A Delsarte–Yudin test of the cross-polytope in 15 dimensions as a ground state of 1/(r² + 1)² on S¹⁴

N = 30 classical particles lie on the unit sphere in ℝ¹⁵, and r is the chord between two. The energy E sums 1/(r² + 1)² over all 435 pairs, and E₀ is its minimum. The candidate is the vectors in ℝ¹⁵ with 1 entry ±1 and any others 0, normalized.

Bounds are rounded outwards (lower ones down, upper ones up).

A vector that shares j nonzero positions with a given one, i of them with the opposite sign, can be chosen in C(1, j) C(j, i) C(14, 1 − j) 2^(1 − j) ways, and the inner product is j − 2i.

With t = x·y = 1 − r²/2, a pair has f(t) = 1/(3 − 2t)². The zonal polynomials of S¹⁴ are P₁ = t, P₂ = (15t² − 1)/14, P₃ = (17t³ − 3t)/14, P₄ = (323t⁴ − 102t² + 3)/224, … Decimals are calculated from unrounded values, and then rounded.
t | partners n | f | P₂ | P₃ | P₄
−1 | 1 | 1/25 | 1 | −1 | 1
0 | 28 | 1/9 | −1/14 | 0 | 3/224
So E/N = ½ Σ n f = 709/450. The candidate's structure factors S_k = 1 + Σ n P_k are S₁ = 0, S₂ = 0, S₃ = 0, S₄ = 19/8, so it's a 3-design. Any configuration's S_k are sums of squares, and for h = Σ c_k P_k,
2E/N = 30c₀ − h(1) + Σ n (f − h) + Σ_(k≥1) c_k S_k.
A bound needs h ≤ f and c₁, c₂, … ≥ 0.

Equality needs h to touch f at each of the candidate's values of t, tangentially except at −1. That takes degree 2, which the design's strength covers. The divided differences of f at −1, 0, 0 are
order 0: 1/25, 1/9, 1/9
order 1: 16/225, 4/27
order 2: 52/675
Newton's products expand as
t + 1 = 1 + P₁
(t + 1)t = 1/15 + P₁ + (14/15) P₂
So h = 1177/10125 + (4/27) P₁ + (728/10125) P₂. The slack f − h = (4/675)(t + 1)t²(27 − 13t)/(3/2 − t)² is nonnegative on [−1, 1).

Hence E₀/N ≥ (30c₀ − h(1))/2 = (30 × 1177/10125 − 227/675)/2. Both slack sums vanish exactly on the candidate, so it is a ground state, and 1.575555 ≤ E₀/N ≤ 1.575556. Newton's products have no negative coefficient on P₁, P₂, …, so the proof works for every f with nonnegative derivatives: the candidate is universally optimal in Cohn and Kumar's sense.

Lower degrees give 1.539 (degree 1, contacts at −0.034).